A donor with 49 nuclei, in a field

An electron spin 1/2 has H = 700 Sᶻ + Σ A S·I (model values, MHz) with 1 × ⁷⁵As (I = 3/2, A = 50), 24 × ²⁹Si (I = 1/2, A = 30) and 24 × ²⁹Si (I = 1/2, A = 24). Bound the lowest energy E at M = Sᶻ + Σ Iᶻ = −10, 0 and 13.

Bounds are rounded outwards (lower ones down, upper ones up), and the pieces' minima and the coefficients in Hψ/ψ are rounded down. Gains and percentages come from the printed bounds.

A star of bonds has no sign problem, so by Perron–Frobenius each group's total spin K is maximal in the lowest state, K = (3/2, 12, 12). Give each a piece A S·K + βSᶻ − μm, with m = Sᶻ + Kᶻ. These sum to H − μM if Σβ = 700 + 2μ, and then E ≥ μM + the sum of their minima. Their lower Breit–Rabi levels are −A/4 − μm − ½√(A²(K+½)² + 2Aβm + β²), or AK/2 ± β/2 − μm in the stretched states m = ±(K+½). With μ = 0, β = (289, 231, 180) gives E ≥ −187.444 − 304.728 − 241.458 = −733.63 at every M.

Barta's bound is E ≥ min Hψ/ψ for any ψ > 0, with the off-diagonal elements made negative. View a group as 2K qubits with n up, and take ψ = Π zⁿ. To the diagonal energy, flip-flops add −Σ|A|z(2K − n)/2 with the electron up, and −Σ|A|n/(2z) with it down.

M = −10. The basis state Sᶻ = −1/2, Kᶻ = (3/2, 1, −12) gives E ≤ −(700 + 50×3/2 + 30×1 − 24×12)/2 = −258.5. With μ = −12 the minima are:
  A = 50, β = 55, at m = 0: −12.5 − ½√(100² + 55²) ≥ −69.564
  A = 30, β = 326, at m = −9/2: −7.5 − 54 − ½√(375² − 88020 + 326²) ≥ −260.800
  A = 24, β = 295, at m = −13/2: −6 − 78 − ½√(300² − 92040 + 295²) ≥ −229.761
So E ≥ −69.564 − 260.800 − 229.761 + 120 = −440.125. With z = (1.72, 1.18, 0.763), Hψ/ψ is at least:
  electron up, Σn = 15: −785.044 + 68n₁ + 32.7n₂ + 21.156n₃, least at (0, 0, 15): −467.704
  electron down, Σn = 16: 11.5 − 39.535n₁ − 27.712n₂ − 27.728n₃, least at (3, 0, 13): −467.569
So E ≥ −467.704 by Barta. Diagonalizing 120 states certifies [−411.567, −411.566], with ⟨Kᶻ⟩ ≈ (0.13, −3.76, −6.10).

M = 0. The basis state Sᶻ = −1/2, Kᶻ = (3/2, 11, −12) gives E ≤ −(700 + 50×3/2 + 30×11 − 24×12)/2 = −408.5. With μ = −9.5 the minima are:
  A = 50, β = 46, at m = 1: −12.5 + 9.5 − ½√(100² + 4600 + 46²) ≥ −67.646
  A = 30, β = 319, at m = 1/2: −7.5 + 4.75 − ½√(375² + 9570 + 319²) ≥ −253.727
  A = 24, β = 316, at m = −5/2: −6 − 23.75 − ½√(300² − 37920 + 316²) ≥ −224.645
So E ≥ −67.646 − 253.727 − 224.645 = −546.018. With z = (2.1, 2.1, 1.2), Hψ/ψ is at least:
  electron up, Σn = 25: −1270.6 + 77.5n₁ + 46.5n₂ + 26.4n₃, least at (0, 1, 24): −590.5
  electron down, Σn = 26: 11.5 − 36.905n₁ − 22.143n₂ − 22n₃, least at (3, 23, 0): −608.504
So E ≥ −608.504 by Barta. Diagonalizing 192 states certifies [−519.973, −519.972], with ⟨Kᶻ⟩ ≈ (0.66, 1.28, −1.58).

M = 13. The basis state Sᶻ = −1/2, Kᶻ = (3/2, 12, 0) gives E ≤ −(700 + 50×3/2 + 30×12)/2 = −567.5. With μ = −7.4 the minima are:
  A = 50, β = 81, at m = 1: −12.5 + 7.4 − ½√(100² + 8100 + 81²) ≥ −83.620
  A = 30, β = 290, at m = 13/2: −7.5 + 48.1 − ½√(375² + 113100 + 290²) ≥ −250.014
  A = 24, β = 314.2, at m = 9/2: −6 + 33.3 − ½√(300² + 67867.2 + 314.2²) ≥ −225.973
So E ≥ −83.620 − 250.014 − 225.973 − 96.2 = −655.807. With z = (3.4, 6, 7.7), Hψ/ψ is at least:
  electron up, Σn = 38: −4644.1 + 110n₁ + 105n₂ + 104.4n₃, least at (0, 14, 24): −668.5
  electron down, Σn = 39: 11.5 − 32.353n₁ − 17.5n₂ − 13.559n₃, least at (3, 24, 12): −668.267
So E ≥ −668.5 by Barta. Diagonalizing 96 states certifies [−632.065, −632.064], with ⟨Kᶻ⟩ ≈ (1.15, 7.19, 5.09).

Each bound's distance from the upper end of E's enclosure, relative to that end's gain below the basis state. The last two bounds optimize a log ψ that is quadratic in the n's:
M | gain | pieces | Barta | quadratic, lower | quadratic, upper
−10 | 153.066 | 19% | 37% | −411.97 (0.26%) | −411.565 (<0.01%)
0 | 111.472 | 23% | 79% | −520.78 (0.72%) | −519.971 (<0.01%)
13 | 64.564 | 37% | 56% | −633.60 (2.4%) | −632.062 (<0.01%)